Free energy of the Ising model with couplings of both signs on the medial trellis lattice with two types of bond

The infinite medial trellis lattice has sites A to E in each cell (x,y). With a bare letter meaning cell 0, the bonds of type 1 are the translates of A–B, A–B(1,0), A–D(1,−1), A–E(0,−1), B–C, B–C(−1,0), C–D and C–E; those of type 2 are the translates of D–E and D–E(−1,0). Each site has a spin + or −, and δᵢⱼ is 1 for equal spins and 0 otherwise. The Boltzmann weight has a factor 3^δᵢⱼ for each bond of type 1 and (7/8)^δᵢⱼ for each bond of type 2. Up to a shift of the energy's zero, that is H = −ΣJσᵢσⱼ with βJ₁ = 0.549 and βJ₂ = −0.067. Z sums these weights on a box of N sites with free boundaries. Bound p = lim (ln Z)/N, which is −βf per site.

Bounds are rounded outwards (lower ones down, upper ones up). Gaps and percentages come from the printed numbers.

Give the states +, − independent probabilities (1/41, 40/41) on A and C; (1/61, 60/61) on B; (2/15, 13/15) on D and E. By Gibbs–Bogoliubov, p is at least any state's entropy plus its mean log weight, here 0.2197 + 1.4470 ln 3 + 0.3076 ln(7/8), so p ≥ 1.7683.

Order the sites by y, then x, then letter, and write the weight as a product of one factor W per site, which depends on that site and on a few earlier ones, its shield. Summing over the last site turns its W into a number R(shield), and so on backwards, so each site multiplies Z by between min R and max R. Moving a positive factor from some sites in one W to their translates in another leaves p unchanged, and can make R more even. Each site is numbered 0, and its shield 1, 2, … is the first k of its list, but always includes those before the semicolon, with which it interacts.
A: D(1,−1), E(0,−1); A(−1,0), C(−1,0), D(2,−1), E(1,−1), E(−1,0), D(3,−1), E(2,−1), D(4,−1)
B: A, C(−1,0), A(−1,0); E(−1,0), D(2,−1), E(1,−1), D(3,−1), E(2,−1), D(−1,0), E(−2,0)
C: B; A, E(−1,0), D(2,−1), E(1,−1), D(3,−1), E(2,−1), D(−1,0), E(−2,0), D(4,−1)
D: C, E(−1,0); D(−1,0), E(−2,0), D(−2,0), E(−3,0), A, D(2,−1), E(1,−1), D(−3,0)
E: D, C; E(−1,0), A, D(2,−1), E(1,−1), D(−1,0), E(−2,0), D(3,−1), E(2,−1)
Shield states are listed up to reversing all spins.

With nothing moved, only the sites that interact with site 0 matter.
A: W = 3^(δ₀₁ + δ₀₂), so R(++) = 9 + 1 = 10, R(+−) = 2×3 = 6.
B: W = 3^(δ₀₁ + δ₀₂ + δ₀₃), so R(+++) = 27 + 1 = 28, R(++−) = R(+−+) = R(+−−) = 9 + 3 = 12.
C: W = 3^δ₀₁, and R = 3 + 1 = 4 always.
D: W = 3^δ₀₁ · (7/8)^δ₀₂, so R(++) = 21/8 + 1 = 29/8, R(+−) = 3 + 7/8 = 31/8.
E: W = 3^δ₀₂ · (7/8)^δ₀₁, so R(++) = 21/8 + 1 = 29/8, R(+−) = 7/8 + 3 = 31/8.
Hence 6 × 12 × 4 × 29/8 × 29/8 ≤ e^(5p) ≤ 10 × 28 × 4 × 31/8 × 31/8, and 1.647 ≤ p ≤ 1.947.

At k = 1, move factors from 1,2 of A to 0,2 of D.
A: W = 3^(δ₀₁ + δ₀₂) · (2/3)^δ₁₂, so R(++) = 6 + 2/3 = 20/3, R(+−) = 2×3 = 6.
B: W = 3^(δ₀₁ + δ₀₂ + δ₀₃), so R(+++) = 27 + 1 = 28, R(++−) = R(+−+) = R(+−−) = 9 + 3 = 12.
C: W = 3^δ₀₁, and R = 3 + 1 = 4 always.
D: W = 3^δ₀₁ · (7/8)^δ₀₂ · (3/2)^δ₀₂, so R(++) = 63/16 + 1 = 79/16, R(+−) = 3 + 21/16 = 69/16.
E: W = 3^δ₀₂ · (7/8)^δ₀₁, so R(++) = 21/8 + 1 = 29/8, R(+−) = 7/8 + 3 = 31/8.
Hence 6 × 12 × 4 × 69/16 × 29/8 ≤ e^(5p) ≤ 20/3 × 28 × 4 × 79/16 × 31/8, and 1.682 ≤ p ≤ 1.914.

At k = 4, move factors from 1,4 of A to 4,0 of C; 1,2 of A to 0,2 of D; 1,2 of B to 0,4 of A; 1,3 of B to 0,3 of A; 2,3 of B to 0,2 of C; 1,2 of C to 0,1 of B; 1,2 of D to 0,3 of C and 1,2 of E to 0,1 of D.
A: W = 3^(δ₀₁ + δ₀₂) · (3/4)^δ₁₄ · (3/5)^δ₁₂ · (8/5)^(δ₀₃ + δ₀₄), so R(++++) = 1296/125 + 9/20 = 5409/500, R(+++−) = R(+−+−) = 216/25 + 24/25 = 48/5, R(++−+) = R(+−−+) = 162/25 + 18/25 = 36/5, R(++−−) = 27/5 + 192/125 = 867/125, R(+−++) = 144/25 + 9/4 = 801/100, R(+−−−) = 3 + 192/25 = 267/25.
B: W = 3^(δ₀₁ + δ₀₂ + δ₀₃) · (5/8)^(δ₁₂ + δ₁₃) · (2/3)^δ₂₃ · (8/7)^δ₀₁, so R(++++) = R(+++−) = 225/28 + 25/96 = 5575/672, R(+−−+) = R(+−−−) = 16/7 + 6 = 58/7, and otherwise R = 465/56.
C: W = 3^δ₀₁ · (4/3)^δ₀₄ · (3/2)^δ₀₂ · (7/8)^δ₁₂ · (6/5)^δ₀₃, so R(++++) = 63/10 + 7/8 = 287/40, R(+++−) = 707/120, R(++−+) = R(+−++) = 63/10, R(++−−) = 63/16 + 7/5 = 427/80, R(+−+−) = 28/5, R(+−−+) = 29/5, R(+−−−) = 27/5.
D: W = 3^δ₀₁ · (7/8)^δ₀₂ · (5/3)^δ₀₂ · (5/6)^δ₁₂ · (12/13)^δ₀₁, so R(+−++) = R(+−+−) = R(+−−+) = R(+−−−) = 36/13 + 35/24 = 1319/312, and otherwise R = 655/156.
E: W = 3^δ₀₂ · (7/8)^δ₀₁ · (13/12)^δ₁₂, so R(+−++) = R(+−+−) = R(+−−+) = R(+−−−) = 7/8 + 3 = 31/8, and otherwise R = 377/96.
Hence 867/125 × 58/7 × 427/80 × 655/156 × 31/8 ≤ e^(5p) ≤ 5409/500 × 465/56 × 287/40 × 1319/312 × 377/96, and 1.703 ≤ p ≤ 1.856.

Next, arbitrary moved factors are optimized for each side separately, the lower one by a local search. The upper bound is then the Markov entropy decomposition, which replaces the entropy per site by that of a site given its shield. Gaps are relative to Δ = p − 1.5453, the gain over uniformly random states, which is 0.251 at the midpoint of the best bounds.
k | shield states | p ≥ | p ≤ | gap/Δ | time
1 | 11 | 1.783 | 1.899 | 46% | 0.1 s
2 | 12 | 1.784 | 1.864 | 32% | 0.1 s
3 | 20 | 1.785 | 1.857 | 29% | 0.1 s
4 | 40 | 1.786 | 1.833 | 19% | 0.2 s
6 | 160 | 1.788 | 1.815 | 11% | 0.3 s
8 | 640 | 1.789 | 1.809 | 8.0% | 1 s
10 | 2,560 | 1.790 | 1.803 | 5.2% | 32 s

The Bethe approximation, 1.7897, lies 0.12% of Δ below the best lower bound. At k = 6, the upper bound is 1.947 with nothing moved, no better with one-site factors, 1.817 with pairs, no better with triples and 1.815 with four-site factors, as with all factors.

The local distribution that attains the k = 10 upper bound has, uncertified, ⟨δᵢⱼ⟩ = 0.830 on type 1 and ⟨δᵢⱼ⟩ = 0.678 on type 2, against 0.904 and 0.769 in the product state. With the weight (7/8)^(δᵢⱼ) changed to w^(δᵢⱼ), the bounds on p are these.
w | product state ≥ | k = 6 ≥ | k = 6 ≤
2/3 | 1.687 | 1.717 | 1.745
4/5 | 1.740 | 1.763 | 1.791
5/6 | 1.753 | 1.774 | 1.802
7/8 | 1.768 | 1.788 | 1.815
10/11 | 1.780 | 1.799 | 1.826
8/7 | 1.854 | 1.868 | 1.894